Building a superpotential for the field of a Gaussian charge, one function at a time

In the continuum in three dimensions, H = −½∇² + V(r) in atomic units, with V(r) = −erf(0.02r)/r. Bound the lowest level E with ℓ = 2 and with ℓ = 4 by factorizing H. Errors are relative to the binding energy.

Bounds are rounded outwards (lower ones down, upper ones up). Errors come from the printed numbers, unless stated otherwise.

For ℓ = 2 and any φ(r), let A = d/dr − 3/r + φ. On reduced radial functions H = ½A†A + L, where L = V + ½(φ′ + 6φ/r − φ²), so E ≥ inf L (Barta), as A†A ≥ 0. If the solution of Au = 0 has a finite norm and energy, it gives the upper bound ⟨L⟩. Maximizing inf L is a convex problem. Of 27 candidate terms, each step adds the one that does best and can be rounded and proved in interval arithmetic, with near ties going to the shorter formula. A few of the others, picked by rank, are compared with it, using unrounded and uncertified optima. The tables give each step's bounds, L at a few radii, and the time to round and prove the lower bound. Errors are measured from the middle of the node count's interval.

1. Alone, r/(10000 + r²) leaves an error of 0.66%. Using r e^(−0.0001r²) instead would make it 1.5 times as large, and using r/√(2500 + r²) instead would make it 2.2 times as large. With φ = 23r/(10000 + r²), L = −erf(0.02r)/r + 80.5/(10000 + r²) − 287.5r²/(10000 + r²)² ≥ −0.015042, tightest at r ≈ 44. Here u = r³ (10000 + r²)^(−23/2).
2. Adding r/√(10000 + r²) removes 94% of the error. That gain would be 86% as large with r e^(−0.0004r²), under 1% with 1/√r and under 1% with a constant. With φ = 8.8r/(10000 + r²) + 0.13088r/√(10000 + r²), L = −erf(0.02r)/r + 0.45808/√(10000 + r²) + 30.8/(10000 + r²) − 0.0085647872r²/(10000 + r²) − 1.217184r²/(10000 + r²)^(3/2) − 47.52r²/(10000 + r²)² ≥ −0.0149496, tightest at r ≈ 39 and 110. Here u = r³ (10000 + r²)^(−4.4) exp(−0.13088√(10000 + r²)).
3. Adding r e^(−0.0004r²) removes 95% of the error. That gain would be 93% as large with r/√(2500 + r²), under 1% with 1/√r and under 1% with a constant. With φ = 10.8r/(10000 + r²) + 0.11563r/√(10000 + r²) − 0.00005727r e^(−0.0004r²), φ′ = −10.8(100 + r)(r − 100)/(10000 + r²)² + 1156.3/(10000 + r²)^(3/2) + 0.000000045816(r² − 1250)e^(−0.0004r²) and L ≥ −0.01494398, tightest at r ≈ 33 and 59.

A validated node count gives −0.0149437017 < E < −0.0149437016.
step | lower | error | upper | error | L(20) | L(29) | L(40) | L(54) | L(80) | time
1 | −0.015042 | 0.66% | −0.0149397 | 0.027% | −0.014742 | −0.014905 | −0.015031 | −0.014966 | −0.014137 | 20 ms
2 | −0.0149496 | 0.039% | −0.0149436962 | 0.000036% | −0.0149304 | −0.0149439 | −0.0149494 | −0.0149396 | −0.0149315 | 30 ms
3 | −0.01494398 | 0.0019% | −0.01494370129 | 2.4×10⁻⁶% | −0.01494314 | −0.01494390 | −0.01494385 | −0.01494387 | −0.01493447 | 80 ms

Refitting without one term multiplies the final unrounded error by 610 (r/(10000 + r²)), 69 (r/√(10000 + r²)) and 21 (r e^(−0.0004r²)). At step 3 the dual optimum (uncertified), the lowest-energy distribution that these terms can't rule out, puts probabilities 0.67 and 0.33 at r ≈ 33.4 and 57.7. Its ⟨r⟩ ≈ 41.4 and ⟨V⟩ ≈ −0.0183 compare with the true 41.3 and −0.0183.

For ℓ = 4, L = V + ½(φ′ + 10φ/r − φ²).

1. Alone, r/(10000 + r²) leaves an error of 1.1%. Using r/√(2500 + r²) instead would make it 1.6 times as large, and using r e^(−0.01r) instead would make it 1.6 times as large. With φ = 22r/(10000 + r²), L = −erf(0.02r)/r + 121/(10000 + r²) − 264r²/(10000 + r²)² ≥ −0.01143, tightest at r ≈ 56. Here u = r⁵ (10000 + r²)⁻¹¹.
2. Adding r e^(−0.000025r²) removes 98% of the error. That gain would be 99% as large with r/(40000 + r²). With φ = 13.1r/(10000 + r²) + 0.0007456r e^(−0.000025r²), L = 0.0041008e^(−0.000025r²) − 0.00000001864r²e^(−0.000025r²) − 0.00000027795968r²e^(−0.00005r²) − erf(0.02r)/r + 72.05/(10000 + r²) − 0.00976736r²e^(−0.000025r²)/(10000 + r²) − 98.905r²/(10000 + r²)² ≥ −0.0113125, tightest at r ≈ 47 and 75. Here u = r⁵ (10000 + r²)^(−6.55) exp(14.912e^(−0.000025r²)).
3. Adding r/√(400 + r²) removes 17% of the error. That gain would be 92% as large with r/(2500 + r²). With φ = 13.3r/(10000 + r²) + 0.000736r e^(−0.000025r²) − 0.00039r/√(400 + r²), φ′ = −13.3(100 + r)(r − 100)/(10000 + r²)² + 0.0000000368(20000 − r²)e^(−0.000025r²) − 0.156/(400 + r²)^(3/2) and L ≥ −0.0113122, tightest at r ≈ 48 and 72.

A validated node count gives −0.0113106996 < E < −0.0113106995.
step | lower | error | upper | error | L(30) | L(43) | L(56) | L(71) | L(100) | time
1 | −0.01143 | 1.1% | −0.0113026 | 0.072% | −0.01103 | −0.01131 | −0.01142 | −0.01129 | −0.01050 | 20 ms
2 | −0.0113125 | 0.016% | −0.011310685 | 0.00013% | −0.0113022 | −0.0113119 | −0.0113117 | −0.0113122 | −0.0112641 | 40 ms
3 | −0.0113122 | 0.013% | u ∉ L² | – | −0.0113067 | −0.0113119 | −0.0113118 | −0.0113121 | −0.0112565 | 80 ms

At step 2 the dual optimum (uncertified), the lowest-energy distribution that these terms can't rule out, puts probabilities 0.65 and 0.35 at r ≈ 47.2 and 74.9. Its ⟨r⟩ ≈ 56.9 and ⟨V⟩ ≈ −0.0158 compare with the true 56.8 and −0.0158.

These factorizations alone put the excitation energy between 0.0036315 and 0.0036333.